The magnetization curve of the spin-(½, 3/2, ½) Heisenberg isosceles triangular tube

Each cell n ∈ ℤ has spins aₙ, bₙ and cₙ of lengths ½, 3/2 and ½ (ħ = 1), and

H = H₀ − h Sᶻ_total, with H₀ = Σₙ [−aₙ·aₙ₊₁ − bₙ·bₙ₊₁ − cₙ·cₙ₊₁ + aₙ·bₙ + bₙ·cₙ + 1.5 aₙ·cₙ].

Bound M, the ground state's Sᶻ per cell, for h ≥ 0.

Bounds on energies, M and h are rounded outwards (lower ones down, upper ones up). Widths come from the printed bounds.

Let e(h) be the ground-state energy per cell. At h = 2.25, the translates of

K = −a₂·a₃ − b₁·b₂ − c₁·c₂ + a₂·b₂ + b₂·c₂ + 1.5 a₂·c₂ − 2.25 aᶻ₂ + 0.75 bᶻ₁ − 3 bᶻ₂ − 2.25 cᶻ₂

add up to H. The lowest sectors of K begin at −6.672 for total Sᶻ = 1 (46 states), −6.894 for 2 (32), −7.055 for 3 (17) and −7 for 4 (6). So e(2.25) ≥ −7.055.

Below, L ≤ e comes in the same way from clusters of up to nine spins, with optimized weights. These are separate certificates, which are not printed, and L(2.25) = −6.973 improves on the bound from K. A matrix-product state with ⟨H₀⟩ ≤ ε and magnetization m (both rounded safely) gives e ≤ U = ε − hm, rounded up. Reversing all spins shows that M ≥ 0 for h > 0. A ground state at h is a trial state at h′, so (h′ − h)M ≤ U(h) − L(h′), and the best h′ on each side gives the last column. A cluster certificate proves M = 2.5 for h > 3.001.

h | ε | m | U | L | proved M
0 | −4.2767 | 0.5 | −4.2767 | −4.372 | within ±0.68
0.25 | −4.2767 | 0.5 | −4.4017 | −4.491 | 0.11 to 0.85
0.5 | −4.1767 | 0.723 | −4.5382 | −4.616 | 0.33 to 1.14
0.75 | −3.9594 | 1.0749 | −4.7655 | −4.823 | 0.59 to 1.40
1 | −3.7111 | 1.3591 | −5.0702 | −5.114 | 0.98 to 1.53
1.25 | −3.5632 | 1.5 | −5.4382 | −5.472 | 1.29 to 1.54
1.5 | −3.5632 | 1.5 | −5.8132 | −5.847 | 1.39 to 1.55
1.75 | −3.5632 | 1.5 | −6.1882 | −6.222 | 1.43 to 1.57
2 | −3.5632 | 1.5 | −6.5632 | −6.597 | 1.45 to 1.63
2.25 | −3.5632 | 1.5 | −6.9382 | −6.973 | 1.46 to 1.76
2.5 | −2.9484 | 1.7575 | −7.3421 | −7.376 | 1.49 to 1.98
2.75 | −2.1895 | 2.0462 | −7.8165 | −7.835 | 1.76 to 2.24
3 | −0.87499 | 2.5 | −8.37499 | −8.37501 | 2.15 to 2.5
3.25 | −0.875 | 2.5 | −9 | −9 | 2.5

The trial states stay at m ≈ 1/2 (1/5 of saturation) from h = 0 to 0.25, but with U − L up to 0.0953 there, M is held only loosely. The trial state at h = 0 has, averaged over n, ⟨aᶻₙ⟩ = −0.389, ⟨bᶻₙ⟩ = 1.279, ⟨cᶻₙ⟩ = −0.389, ⟨aₙ·aₙ₊₁⟩ = 0.228, ⟨bₙ·bₙ₊₁⟩ = 2.113, ⟨cₙ·cₙ₊₁⟩ = 0.228, ⟨aₙ·bₙ⟩ = −1.042, ⟨bₙ·cₙ⟩ = −1.042 and ⟨aₙ·cₙ⟩ = 0.250.

The trial energy −3.5632 − 1.5h exceeds L(1) by at most 0.0508 and L(2.5) by at most 0.0628, so 1.5 − 0.0508/(h − 1) ≤ M ≤ 1.5 + 0.0628/(2.5 − h) in between. For 1.5 ≤ h ≤ 2, this keeps M within 1.39 to 1.63, where 3/2 is 3/5 of saturation. The trial state at h = 1.25 has, averaged over n, ⟨aᶻₙ⟩ = 0.001, ⟨bᶻₙ⟩ = 1.498, ⟨cᶻₙ⟩ = 0.001, ⟨aₙ·aₙ₊₁⟩ = 0.157, ⟨bₙ·bₙ₊₁⟩ = 2.244, ⟨cₙ·cₙ₊₁⟩ = 0.157, ⟨aₙ·bₙ⟩ = −0.012, ⟨bₙ·cₙ⟩ = −0.012 and ⟨aₙ·cₙ⟩ = −0.654.

At h = 1.75, the rows 1.25 and 2.25 give (−5.472 + 6.1882)/0.5 ≤ M ≤ (−6.1882 + 6.973)/0.5. That interval depends on the cluster (a run of sites in the order a₁, b₁, c₁, a₂, …) as follows.

best of up to three clusters of each length, by the sum of both L | L(1.25) | L(2.25) | M(1.75) | width, as a part of saturation | time
a₁…c₂ | −5.53 | −7.03 | 1.31 to 1.69 | 15% | 0.09 s
a₁…a₃ | −5.49 | −6.992 | 1.39 to 1.61 | 8.8% | 0.3 s
c₁…a₄ | −5.483 | −6.985 | 1.41 to 1.60 | 7.6% | 0.6 s
first table (up to 9 spins) | −5.472 | −6.973 | 1.43 to 1.57 | 5.6% | 2 s

The rounded table can't prove an exactly flat plateau, but it limits how wide one can be. A state of magnetization M has ⟨H₀⟩ ≥ L + hM for every row of the first table. To be a ground state it must lie at or below every trial energy, which is possible only between the fields listed here for chosen values of M.

M | ⟨H₀⟩ ≥ | lowest h | highest h
1/2 | −4.366 | 0 | (−3.9594 + 4.366)/(1.0749 − 0.5) ≤ 0.71
3/2 | −3.597 | (−3.597 + 3.9594)/(1.5 − 1.0749) ≥ 0.85 | (−2.9484 + 3.597)/(1.7575 − 1.5) ≤ 2.52